Bounds from closed walks for the Hubbard model on the distorted diamond chain at n = 1

Spin-½ electrons move on an infinite one-dimensional lattice with sites A, B and C in each cell. Each cell's bonds, with the far end's cell offset in brackets, are of two types:
  α (strong sides): A–B, C–A(1), with t = 1
  β (weak sides): A–C, B–A(1), with t = 0.3
Coordination numbers are 4 for A, and 2 for B and C.

  H = −Σ_bonds t T_ij + Σ_sites U d_i,

with T_ij = Σ_σ (c†_iσ c_jσ + h.c.), n_i = n_i↑ + n_i↓ and d_i = n_i↑ n_i↓. Here U = 8. There is n = 1 electron per site, and e is the ground-state energy per site. What do closed walks prove about e and ⟨d⟩?

Bounds are rounded outwards (lower ones down, upper ones up). Gaps come from the printed bounds, as does the percentage after “at least”, which is rounded down.

The Langer–Mattis bound. The lattice is bipartite, with A on one side and B and C on the other, so averaging over particle–hole conjugation makes every ⟨n_iσ⟩ = ½. Then b_iσ = (2n_i,−σ − 1)c_iσ has {b, b†} = 1 and ⟨{c, b†}⟩ = 0, so c and b obey Pauli's principle as two orbitals would. Since d = (c†b + b†c)/4 + n_σ/2, H is quadratic in them apart from U/4 per site, and a level ε of the hopping matrix gives the block [[ε, 1], [1, 0]] for each spin. Filling the negative levels gives
  e ≥ 2 − avg √(ε² + 4),
where avg is the mean over that matrix's spectrum. The Fermi sea in a staggered magnetic field ±Δ has ⟨d_i⟩ = ¼ − m_i², m_i being its staggered shift of ⟨n_i↑⟩. With |U|m² ≥ 2Δm − Δ²/|U|,
  e ≤ 2 + Δ²/8 − avg √(ε² + Δ²).

At wave number k the levels solve ε³ − (2.18 + 1.2 cos k)ε = 0. Let w count the walks of j steps to each site, weighted by the product of their t. Then Σw², averaged over the start, is M_2j = avg ε^2j.
  From A, by j:
    1: 1 on C(−1), B; 0.3 on B(−1), C. Σw² = 2.18.
    2: 2.18 on A; 0.6 on A(−1), A(1). Σw² = 5.4724.
    3: 2.36 on C(−1), B; 1.254 on B(−1), C; 0.6 on C(−2), B(1); 0.18 on B(−2), C(1). Σw² = 15.069032.
    4: 5.4724 on A; 2.616 on A(−1), A(1); 0.36 on A(−2), A(2). Σw² ≈ 43.893.
    5: 6.2572 on C(−1), B; 4.25772 on B(−1), C; 2.724 on C(−2), B(1); 1.1448 on B(−2), C(1); 0.36 on C(−3), B(2); 0.108 on B(−3), C(2). Σw² ≈ 132.31.
  From B (and likewise C), by j:
    1: 1 on A; 0.3 on A(1). Σw² = 1.09.
    2: 1.09 on B; 1 on C(−1); 0.6 on C; 0.3 on B(−1), B(1); 0.09 on C(1). Σw² = 2.7362.
    3: 2.36 on A; 1.254 on A(1); 0.6 on A(−1); 0.18 on A(2). Σw² = 7.534516.
    4: 2.7362 on B; 2.54 on C(−1); 1.962 on C; 1.308 on B(−1), B(1); 0.6 on C(−2); 0.5562 on C(1); 0.18 on B(−2), B(2); 0.054 on C(2). Σw² ≈ 21.947.
    5: 6.2572 on A; 4.25772 on A(1); 2.724 on A(−1); 1.1448 on A(2); 0.36 on A(−2); 0.108 on A(3). Σw² ≈ 66.153.
Carried on to j = 6, this gives M_2 = (2.18 + 2 × 1.09)/3 = 109/75, M_4 = (5.4724 + 2 × 2.7362)/3 ≈ 3.6483, M_6 ≈ 10.046, M_8 ≈ 29.262, M_10 ≈ 88.204 and M_12 ≈ 271.75. Numbers marked ≈ are rounded from exact fractions, which the later steps use.

In x = ε², the square root has negative even derivatives and positive odd ones. So Gauss's quadrature overestimates its mean, and Radau's, with an extra node at x = 0, underestimates it.
  One Gauss node, at M_2: e ≥ 2 − √(109/75 + 4) ≥ −0.3353.
  One Radau node, at M_4/M_2 ≈ 2.5103 with weight M_2²/M_4 ≈ 0.57895, and Δ = 3.8: 2 + 1.805 − (0.42105) × 3.8 − (0.57895)√(2.5103 + 14.44) gives e ≤ −0.1785.
More nodes are zeros of the orthogonal polynomials P_(j+1) = εP_j − a_j P_(j−1), with a_j = 109/75, 17281/16350, ≈0.57801, ≈1.4663, ≈0.26351, ≈1.9032. An equation with ≈ has rounded coefficients, and the nodes solve the exact one. Each sum is of weight × square root, and its bound is certified from unrounded values.
  Gauss, to M_6: x² − 3.0883x + 0.84003 ≈ 0 at 0.30143 and 2.78685; 0.53654 × 2.07399 + 0.46346 × 2.60516 ≈ 2.32017, so e ≥ −0.3202.
  Radau, to M_8, Δ = 3.8: x² − 4.5546x + 4.521 ≈ 0 at 1.46172 and 3.09290; 0.34281 × 3.80000 + 0.35513 × 3.98770 + 0.30206 × 4.18723 ≈ 3.98362, so e ≤ −0.1786.
  Gauss, to M_10: x³ − 4.8181x² + 5.3348x − 0.22136 ≈ 0 at 0.04316, 1.63156 and 3.14342; 0.37310 × 2.01076 + 0.35280 × 2.37309 + 0.27410 × 2.67272 ≈ 2.32003, so e ≥ −0.3201.
  Radau, to M_12, Δ = 3.8: x³ − 6.7213x² + 14.003x − 8.8256 ≈ 0 at 1.18773, 2.29298 and 3.24063; 0.33421 × 3.80000 + 0.24387 × 3.95319 + 0.21483 × 4.09060 + 0.20709 × 4.20483 ≈ 3.98362, so e ≤ −0.1786.
Walks of 16, 24 or 32 steps give −0.3201 ≤ e ≤ −0.1786, in <0.1 s. By Radau's rule the lower formula is at most −0.3200.

Anderson's bound instead spreads one cell of H − μN over equivalent terms of an operator h on the sites A0 B0 C0 A1 B1 C1, numbered from 1, and takes its lowest level over all particle numbers. Sites are named by position, so B1 is site B of cell 1. The best weights, at μ = 4, round to
  h = −0.05 T_12 − 1.05 T_34 − 0.9 T_45 − 0.17 T_13 − 0.24 T_24 − 0.19 T_46 − 0.04 d_1 + 8.04 d_4 + 0.8 d_2 + 9.21 d_3 + 5.94 d_5 + 0.05 d_6 + 0.02 n_1 − 4.02 n_4 − 0.4 n_2 − 4.61 n_3 − 2.97 n_5 − 0.02 n_6.
With 0, 1, 2, … electrons the lowest levels are about 0.00, −5.54, −9.72, −12.33, −12.732, −12.756, −12.755, −12.756, −12.722, −12.32, −9.71, −5.54, 0.00. The proved minimum gives e ≥ [−12.7557 + 4 × 3]/3 = −0.2519. A separate certificate, not shown, has less rounded coefficients, and its own minimum over all particle numbers gives −0.2517.
Below, U varies, and the best bounds' gap is relative to |upper bound|.
U | Langer–Mattis | cluster | upper bound | gap
2 | −0.6891 | −0.6450 | −0.5668 | 14%
4 | −0.5113 | −0.4405 | −0.3399 | 30%
8 | −0.3201 | −0.2517 | −0.1786 | 41%
16 | −0.1751 | −0.1310 | −0.0904 | 45%
32 | −0.0900 | −0.0662 | −0.0453 | 46%
The cluster is better in every row. At large U the two formulas tend to −(218/75)/|U| and −(109/75)/|U|.

At U = 8, a matrix-product state of bond dimension 40 improves the upper bound to −0.2444, so at least 46% of the gap between the two 32-step bounds lies on the upper side. Thus −0.2517 ≤ e ≤ −0.2444. The lower bound comes from the separate certificate for the cluster. Since e is concave in U with slope ⟨d⟩, the chord to U = 16 gives ⟨d⟩ ≥ (−0.1310 + 0.2444)/8 ≥ 0.014, and that to U = 4 gives ⟨d⟩ ≤ (−0.2444 + 0.4405)/4 ≤ 0.050. Uncertified, the lower formula's slope is 0.032, and the best trial state has 0.027.